Casimir bounds for Mn₄ as a cubane

All 4 sites are Mn²⁺ (s = 5/2). H = Σ J Sᵢ·Sⱼ over 6 bonds (model values, cm⁻¹):
J = 2 on 1–2, 2–3, 2–4, 3–4
J = 1 on 1–3, 1–4
Bound E₀, the lowest of its 1296 energies, by splitting H into solvable pieces.

Bounds are rounded outwards (lower ones down, upper ones up). Gaps come from the printed bounds.

If H is a sum of pieces, E₀ is at least the sum of their lowest eigenvalues. S(A) sums the spins on the sites A, so S(A)² = Σ s(s+1) + 2Σ Sᵢ·Sⱼ. Two such spins of sizes a and b, coupled to c (written a ⊗ b → c), have S(A)·S(B) = [c(c+1) − a(a+1) − b(b+1)]/2. Images are under (3 4).

Minimizing each bond, E₀ ≥ −4×2×(5/2)×(5/2 + 1) − 2×(5/2)×(5/2 + 1) = −87.5. That would need S₁·S(2,3,4) = −3×8.75 = −26.25, below its minimum −21.25.

A star is a site with some of its neighbours. A linear program shares the couplings among stars:
  2 S₂·S(1,3,4) ≥ −2×(5/2)×(15/2 + 1) = −42.5
  S₃·S(1,4) ≥ −(5/2)×(5 + 1) = −15; likewise S₄·S(1,3)
Pairs in several pieces get their full J: 2×1 = 2 on 3–4 (and pairs equivalent by symmetry). So E₀ ≥ −42.5 − 2×15 = −72.5. No weights do better: ⟨Sᵢ·Sⱼ⟩ = −8.75 on 1–2, 3–4; −6.25 on 1–3, 1–4, 2–3, 2–4 obeys all such inequalities at this energy. But it makes S(1,2,3,4)² = 35 + 2×(−2×8.75 − 4×6.25) = −50, below its minimum 0.

Adding triangles and tetrahedra:
  0.5 S(1,2,3,4)² ≥ 0
  0.5 S(2,3,4)² ≥ 0.5×(1/2)×(3/2) = 0.375
  S₁·S₂ ≥ −(5/2)×(5/2 + 1) = −8.75
Pairs in several pieces get their full J: 2×1 = 2 on 1–2, 2–3, 3–4. Subtract the squares' s(s+1) terms, 3.5×8.75 = 30.625. So E₀ ≥ 0.375 − 8.75 − 30.625 = −39. Bicliques such as S(1,2)·S(3,4) gain nothing.

S(A)², S(B)² and S(A)·S(B) commute, so mixed pieces are solvable too, bonded or not:
  2 S₂·S(1,3,4) + 0.7 S(1,3,4)² is least at 5/2 ⊗ 7/2 → 1: 2×(−11.25) + 0.7×15.75 = −11.475
  −0.4 S₁·S(3,4) + 0.3 S(3,4)² is least at 5/2 ⊗ 1 → 7/2: −0.4×2.5 + 0.3×2 = −0.4
Pairs in several pieces get their full J: 1.4 − 0.4 = 1 on 1–3; 1.4 + 0.6 = 2 on 3–4. Subtract the squares' s(s+1) terms, 2.7×8.75 = 23.625. So E₀ ≥ −11.475 − 0.4 − 23.625 = −35.5.

Any state's mean energy bounds E₀ from above. A collinear state with 2, 3 down frustrates 1–4, 2–3 and gives −3×12.5 − 6.25 + 6.25 + 12.5 = −25. In a coupled state Sᵢ acts as gᵢS(A) (projection theorem), with g = 1 at first. Joining A to B adds the energy K times the product S(A)·S(B), where K = Σ J gᵢgⱼ over the bonds between them:
  S₃ with S₄, 5/2 ⊗ 5/2 → 1: product (2 − 8.75 − 8.75)/2 = −7.75, K = 2, energy −15.5; g scales by 1/2 and 1/2.
  S₁ with S(3,4), 5/2 ⊗ 1 → 7/2: product (15.75 − 8.75 − 2)/2 = 2.5, K = 2×1×(1/2) = 1, energy 2.5; g scales by (8.75 + 2.5)/15.75 = 5/7 and 2/7.
  S(1,3,4) with S₂, 7/2 ⊗ 5/2 → 1: product (2 − 15.75 − 8.75)/2 = −11.25, K = 2×(5/7) + 2×2×(1/7) = 2, energy −22.5.
So E₀ ≤ −15.5 + 2.5 − 22.5 = −35.5, with S = 1.

method | certified E₀ | relative gap to −35.500
6 bonds | ≥ −87.500 | 146%
+ 16 stars | ≥ −72.500 | 104%
+ 5 triangles and tetrahedra | ≥ −39.000 | 9.9%
+ 3 bicliques | ≥ −39.000 | 9.9%
2 pieces as above | ≥ −35.500 | 0
SDP, ⟨O†O⟩ ≥ 0 for O linear in the spins (4 moments, <0.1 s) | ≥ −37.188 | 4.8%
SDP, O quadratic (17 moments, <0.1 s) | ≥ −35.563 | 0.18%
collinear | ≤ −25.000 | 30%
coupled | ≤ −35.500 | 0

The bounds meet: E₀ = −35.5 cm⁻¹ exactly, and the coupled state minimizes every piece of the last split at once.